A local energy with a node for a Hulthén potential with exponential terms

(a) A particle in three dimensions has H = −∇² + V with V = −16/(e^r − 1) − 2e^(−r) (ħ²/2m = 1). E₀ < E₁ < … are its levels among s states. Bound the excited level E₁.
(b) As in (a), with V = −16/(e^r − 1) − 16e^(−r).

Bounds are rounded outwards (lower ones down, upper ones up). Gaps and percentages come from the rounded numbers as printed.

(a) On u = rψ, with u(0) = 0, H acts as −u″ + Vu. Put z = 1 − e^(−r) ∈ (0, 1), so that z′ = 1 − z and V = −16/z + 14 + 2z.

Let ξ = P exp(−∫W dr) have one node. States that vanish at ξ's node form a subspace of codimension one, on which Barta's argument works on each side, so E₁ ≥ inf U with U = Hξ/ξ = V + W′ − W² + (2WP′ − P″)/P. W is chosen to cancel the pole, and primes mean d/dr.

Take P = z − 13/60 and W = 41/10 − 299/(300z). Then
  2WP′ − P″ = −299/(150z) + 1679/150 − 46z/5 = (46/(5z) − 46/5)(z − 13/60)
  V + W′ − W² = 299/(90000z²) − 1103/(125z) − 281/100 + 2z
  U = 299/(90000z²) + 47/(125z) − 1201/100 + 2z
  z²(U + 257/25) = 299/90000 + 47z/125 − 173z²/100 + 2z³ = 2z(z − 173/400)² + 299/90000 + 151z/80000 ≥ 0
so E₁ ≥ −257/25 = −10.28.

Upper bound. The eigenvalues of H on any two-dimensional subspace, its Ritz values, lie above E₀ and E₁ in turn. Take φ = z e^(−3r) and the orthogonal χ = (z − 1/3)φ. Matrix elements are taken as (g, Hh) = ∫(g′h′ + Vgh). Averaging over the normalized φ², ⟨zⁿ⁺¹⟩/⟨zⁿ⟩ = (n + 3)/(n + 9), so ⟨1/z²⟩ = 28, ⟨1/z⟩ = 4, ⟨z⟩ = 1/3, ⟨z²⟩ = 2/15 and ⟨z³⟩ = 2/33. Then
  (φ, Hφ) = ⟨1/z² − 24/z + 30 + 2z⟩ = 28 − 96 + 30 + 2/3 = −112/3
  (φ, Hχ) = ⟨−1/(3z²) + 10/z − 39 + 100z/3 + 2z²⟩ = −28/3 + 40 − 39 + 100/9 + 4/15 = 137/45
  (χ, Hχ) = ⟨1/(9z²) − 4/z + 80/3 − 526z/9 + 113z²/3 + 2z³⟩ = 28/9 − 16 + 80/3 − 526/27 + 226/45 + 4/33 = −832/1485
  ‖χ‖² = ⟨1/9 − 2z/3 + z²⟩ = 1/9 − 2/9 + 2/15 = 1/45
The Ritz values solve (E + 112/3)(E + 832/33) = 18769/45, so E₀ ≤ −344/11 − √((200/33)² + 18769/45) < −52.5757 and E₁ ≤ −344/11 + √((200/33)² + 18769/45) < −9.9696.

So −10.2800 ≤ E₁ ≤ −9.9696, a gap of 0.65% of the spacing E₁ − E₀ (47.9). Numerically (uncertified) E₁ ≈ −9.97621. On the same scale the lower bound misses it by 0.63%, and the upper by 0.014%.

(b) Put z = 1 − e^(−r) ∈ (0, 1), so that z′ = 1 − z and V = 16z − 16/z.

Take P = z − 1/5 and W = 9/2 − 1/z. Then
  2WP′ − P″ = −2/z + 12 − 10z = (10/z − 10)(z − 1/5)
  V + W′ − W² = −8/z − 81/4 + 16z
  U = 2/z − 121/4 + 16z
  z(U + 19) = 2 − 45z/4 + 16z² = 16(z − 45/128)² + 23/1024 ≥ 0
so E₁ ≥ −19.

Upper bound. Take φ = z e^(−7r/2) and the orthogonal χ = (z − 3/10)φ. Averaging over the normalized φ², ⟨zⁿ⁺¹⟩/⟨zⁿ⟩ = (n + 3)/(n + 10), so ⟨1/z²⟩ = 36, ⟨1/z⟩ = 9/2, ⟨z⟩ = 3/10, ⟨z²⟩ = 6/55 and ⟨z³⟩ = 1/22. Then
  (φ, Hφ) = ⟨1/z² − 25/z + 81/4 + 16z⟩ = 36 − 225/2 + 81/4 + 24/5 = −1029/20
  (φ, Hχ) = ⟨−3/(10z²) + 19/(2z) − 1463/40 + 399z/20 + 16z²⟩ = −54/5 + 171/4 − 1463/40 + 1197/200 + 96/55 = 854/275
  (χ, Hχ) = ⟨9/(100z²) − 69/(20z) + 9649/400 − 5141z/100 + 413z²/20 + 16z³⟩ = 81/25 − 621/40 + 9649/400 − 15423/1000 + 1239/550 + 8/11 = −1211/2000
  ‖χ‖² = ⟨9/100 − 3z/5 + z²⟩ = 9/100 − 9/50 + 6/55 = 21/1100
The Ritz values solve (E + 1029/20)(E + 1903/60) = 416752/825, so E₀ ≤ −499/12 − √((148/15)² + 416752/825) < −66.12 and E₁ ≤ −499/12 + √((148/15)² + 416752/825) < −17.03.

So −19.00 ≤ E₁ ≤ −17.03, a gap of 3.8% of the spacing E₁ − E₀ (52.5). Numerically (uncertified) E₁ ≈ −17.115. On the same scale the lower bound misses it by 3.6%, and the upper by 0.16%.